3-state Potts chain, with J₁, J₂, J₃ and J₄

Each site of an infinite chain has a colour s, which is a, b or c. The energy is the sum over i of w = J₁δ(sᵢ₋₁, sᵢ) + J₂δ(sᵢ₋₂, sᵢ) + J₃δ(sᵢ₋₃, sᵢ) + J₄δ(sᵢ₋₄, sᵢ). Bound the least energy per site, E₀, over all sequences, for (J₁, J₂, J₃, J₄) = (5, 3, 5, 1), (−1, 3, 2, −2) and (7, 5, 3, −8).

The colours are equivalent, so after each step they are renamed in order of first appearance in the state. A sequence is a walk v → v′ on 14 states, the last four symbols, and w(x) is the cost of appending x. For any function u, u(v′) − u(v) telescopes, so E₀ ≥ min [w + u(v′) − u(v)] over all steps. Any cycle's mean cost is an upper bound, and the best u reaches the minimum mean cycle.

For (5, 3, 5, 1), no step is cheaper than appending b to aaaa, so E₀ ≥ 0. Let fₖ(v) = min [w + fₖ₋₁(v′)], with f₀ = 0, be the least cost of k steps from v.

v | w(a) | w(b) | w(c) | f₁ | f₂ | f₃ | f₄ | f₅
aaaa | 14 | 0 | 0 | 0 | 0 | 3 | 4 | 6
aaab | 9 | 5 | 0 | 0 | 3 | 4 | 6 | 9
aaba | 11 | 3 | 0 | 0 | 3 | 5 | 7 | 10
aabb | 6 | 8 | 0 | 0 | 1 | 4 | 5 | 7
aabc | 6 | 3 | 5 | 3 | 4 | 6 | 9 | 11
abaa | 9 | 5 | 0 | 0 | 1 | 4 | 5 | 7
abab | 4 | 10 | 0 | 0 | 4 | 5 | 7 | 10
abac | 4 | 5 | 5 | 4 | 5 | 7 | 10 | 11
abba | 6 | 8 | 0 | 0 | 3 | 4 | 6 | 9
abbb | 1 | 13 | 0 | 0 | 0 | 3 | 4 | 6
abbc | 1 | 8 | 5 | 1 | 4 | 5 | 7 | 10
abca | 6 | 5 | 3 | 3 | 4 | 6 | 9 | 11
abcb | 1 | 10 | 3 | 1 | 3 | 6 | 8 | 10
abcc | 1 | 5 | 8 | 1 | 2 | 5 | 6 | 8

Cutting the walk into free pieces of k steps gives E₀ ≥ min fₖ/k = 0, 0, 1, 1, 6/5. Karp's algorithm finds the cycle (aabcbc), which gives E₀ ≤ 13/6, leaving gaps of 18%, 18%, 9.9%, 9.9%, 8.2%. Gaps are relative to the full range of the energy per site, from the minimum to the maximum mean cycle, 71/6. Take u = min [fₖ − (13/6)k] over k = 0 to 5. Then no excess Δ = w + u(v′) − u(v) − 13/6 is negative:

v | u | Δ(a) | Δ(b) | Δ(c)
aaaa | −29/6 | 71/6 | 0 | 0
aaab | −8/3 | 22/3 | 5/3 | 0
aaba | −13/6 | 43/6 | 5/6 | 0
aabb | −23/6 | 5 | 29/6 | 0
aabc | −1/2 | 23/6 | 0 | 1/2
abaa | −23/6 | 35/6 | 4 | 0
abab | −13/6 | 11/6 | 37/6 | 0
abac | 0 | 1/2 | 7/3 | 0
abba | −8/3 | 8/3 | 19/3 | 0
abbb | −29/6 | 1 | 65/6 | 0
abbc | −5/3 | 0 | 16/3 | 2/3
abca | −1/2 | 3/2 | 17/6 | 0
abcb | −4/3 | 1/6 | 16/3 | 0
abcc | −17/6 | 0 | 3 | 23/6

Δ vanishes along abcc → abbc → aabc → abcb → abab → abac → abcc, which repeats (aabcbc), so E₀ = (J₁ + 2J₂ + 2J₄)/6 = 13/6. No other cycle ties. Now vary J₂ alone. As E₀ is concave, certificates at the crossings and limits (not shown) prove the whole table.

a ground state | E₀ | range
(ab) | 1 + J₂ | J₂ ≤ −2
(ababcbcac) | (1 + 2J₂)/3 | −2 ≤ J₂ ≤ 5/2
(aabcbc) | (7 + 2J₂)/6 | 5/2 ≤ J₂ ≤ 13/4
(aabcbaacbc) | (8 + J₂)/5 | 13/4 ≤ J₂ ≤ 11/3
(aabccabbc) | 7/3 | J₂ ≥ 11/3

For (−1, 3, 2, −2), no step is cheaper than appending a to abba, so E₀ ≥ −1 − 2 = −3.

v | w(a) | w(b) | w(c) | f₁ | f₂ | f₃ | f₄
aaaa | 2 | 0 | 0 | 0 | −1 | −1 | −4
aaab | 3 | −1 | 0 | −1 | −1 | −4 | −5
aaba | −1 | 3 | 0 | −1 | −1 | −3 | −5
aabb | 0 | 2 | 0 | 0 | −3 | −3 | −6
aabc | 0 | 3 | −1 | −1 | −3 | −5 | −7
abaa | 0 | 2 | 0 | 0 | −2 | −3 | −5
abab | 1 | 1 | 0 | 0 | −1 | −3 | −5
abac | 1 | 2 | −1 | −1 | −3 | −5 | −6
abba | −3 | 5 | 0 | −3 | −3 | −6 | −6
abbb | −2 | 4 | 0 | −2 | −3 | −3 | −6
abbc | −2 | 5 | −1 | −2 | −3 | −5 | −7
abca | −3 | 2 | 3 | −3 | −5 | −7 | −8
abcb | −2 | 1 | 3 | −2 | −3 | −5 | −7
abcc | −2 | 2 | 2 | −2 | −4 | −5 | −7

So E₀ ≥ min fₖ/k = −3, −5/2, −7/3, −2. Karp's algorithm finds the cycle (aabc), which gives E₀ ≤ −7/4, leaving gaps of 28%, 17%, 13%, 5.6%. Gaps are relative to the full range, 9/2. Take u = min [fₖ + (7/4)k] over k = 0 to 4. Then no excess Δ = w + u(v′) − u(v) + 7/4 is negative:

v | u | Δ(a) | Δ(b) | Δ(c)
aaaa | 0 | 15/4 | 7/4 | 7/4
aaab | 0 | 19/4 | 3/4 | 7/4
aaba | 0 | 3/4 | 19/4 | 7/4
aabb | 0 | 1/2 | 7/2 | 3/2
aabc | 0 | 0 | 9/2 | 1/4
abaa | 0 | 3/2 | 5/2 | 3/2
abab | 0 | 11/4 | 11/4 | 7/4
abac | 0 | 5/2 | 2 | 1/4
abba | −5/4 | 0 | 8 | 3
abbb | −1/4 | 0 | 6 | 2
abbc | −1/4 | 0 | 7 | 1
abca | −7/4 | 0 | 15/4 | 25/4
abcb | −1/4 | 0 | 3 | 5
abcc | −1/2 | 0 | 3 | 4

Δ vanishes along abca → abcc → abbc → aabc → abca, which repeats (aabc), so E₀ = (J₁ + J₃ + 4J₄)/4 = −7/4. No other cycle ties. Now vary J₃ alone.

a ground state | E₀ | range
(a) | J₃ | J₃ ≤ −5
(aabb) | (J₃ − 5)/2 | −5 ≤ J₃ ≤ 1
(aabc) | (J₃ − 9)/4 | 1 ≤ J₃ ≤ 7/3
(aabccabbc) | −5/3 | J₃ ≥ 7/3

For (7, 5, 3, −8), no step is cheaper than appending a to abbb, so E₀ ≥ −8.

v | w(a) | w(b) | w(c) | f₁ | f₂ | f₃ | f₄
aaaa | 7 | 0 | 0 | 0 | 0 | −5 | −6
aaab | 0 | 7 | 0 | 0 | −5 | −6 | −14
aaba | 2 | 5 | 0 | 0 | −3 | −11 | −14
aabb | −5 | 12 | 0 | −5 | −8 | −13 | −14
aabc | −5 | 5 | 7 | −5 | −6 | −14 | −22
abaa | 4 | 3 | 0 | 0 | −8 | −13 | −14
abab | −3 | 10 | 0 | −3 | −6 | −11 | −14
abac | −3 | 3 | 7 | −3 | −11 | −14 | −22
abba | −1 | 8 | 0 | −1 | −6 | −9 | −14
abbb | −8 | 15 | 0 | −8 | −8 | −13 | −14
abbc | −8 | 8 | 7 | −8 | −13 | −14 | −22
abca | −1 | 3 | 5 | −1 | −9 | −17 | −22
abcb | −8 | 10 | 5 | −8 | −11 | −19 | −22
abcc | −8 | 3 | 12 | −8 | −16 | −21 | −22

So E₀ ≥ min fₖ/k = −8, −8, −7, −11/2. Karp's algorithm finds the cycle (abac), which gives E₀ ≤ −11/2, leaving gaps of 18%, 18%, 11%, 0. Gaps are relative to the full range, 14. Take u = min [fₖ + (11/2)k] over k = 0 to 4. Then no excess Δ = w + u(v′) − u(v) + 11/2 is negative:

v | u | Δ(a) | Δ(b) | Δ(c)
aaaa | 0 | 25/2 | 11/2 | 11/2
aaab | 0 | 11/2 | 25/2 | 11/2
aaba | 0 | 15/2 | 21/2 | 11/2
aabb | 0 | 1/2 | 15 | 3
aabc | 0 | 0 | 8 | 15/2
abaa | 0 | 7 | 17/2 | 3
abab | 0 | 5/2 | 31/2 | 11/2
abac | 0 | 0 | 8 | 15/2
abba | 0 | 9/2 | 27/2 | 11/2
abbb | −5/2 | 0 | 23 | 8
abbc | −5/2 | 0 | 16 | 15
abca | −1/2 | 0 | 17/2 | 17/2
abcb | −5/2 | 0 | 18 | 13
abcc | −5 | 0 | 27/2 | 20

Δ vanishes along abcb → abac → abcb, which repeats (abac), so E₀ = (J₂ + 2J₄)/2 = −11/2. The only other such cycle, (aabc), shares no state with it, so there is no residual entropy. Now vary J₃ alone.

a ground state | E₀ | range
(abc) | J₃ | J₃ ≤ −9
(aabb) | (J₃ − 9)/2 | −9 ≤ J₃ ≤ −7
(aabc) | (J₃ − 25)/4 | −7 ≤ J₃ ≤ 3
(abac) | −11/2 | J₃ ≥ 3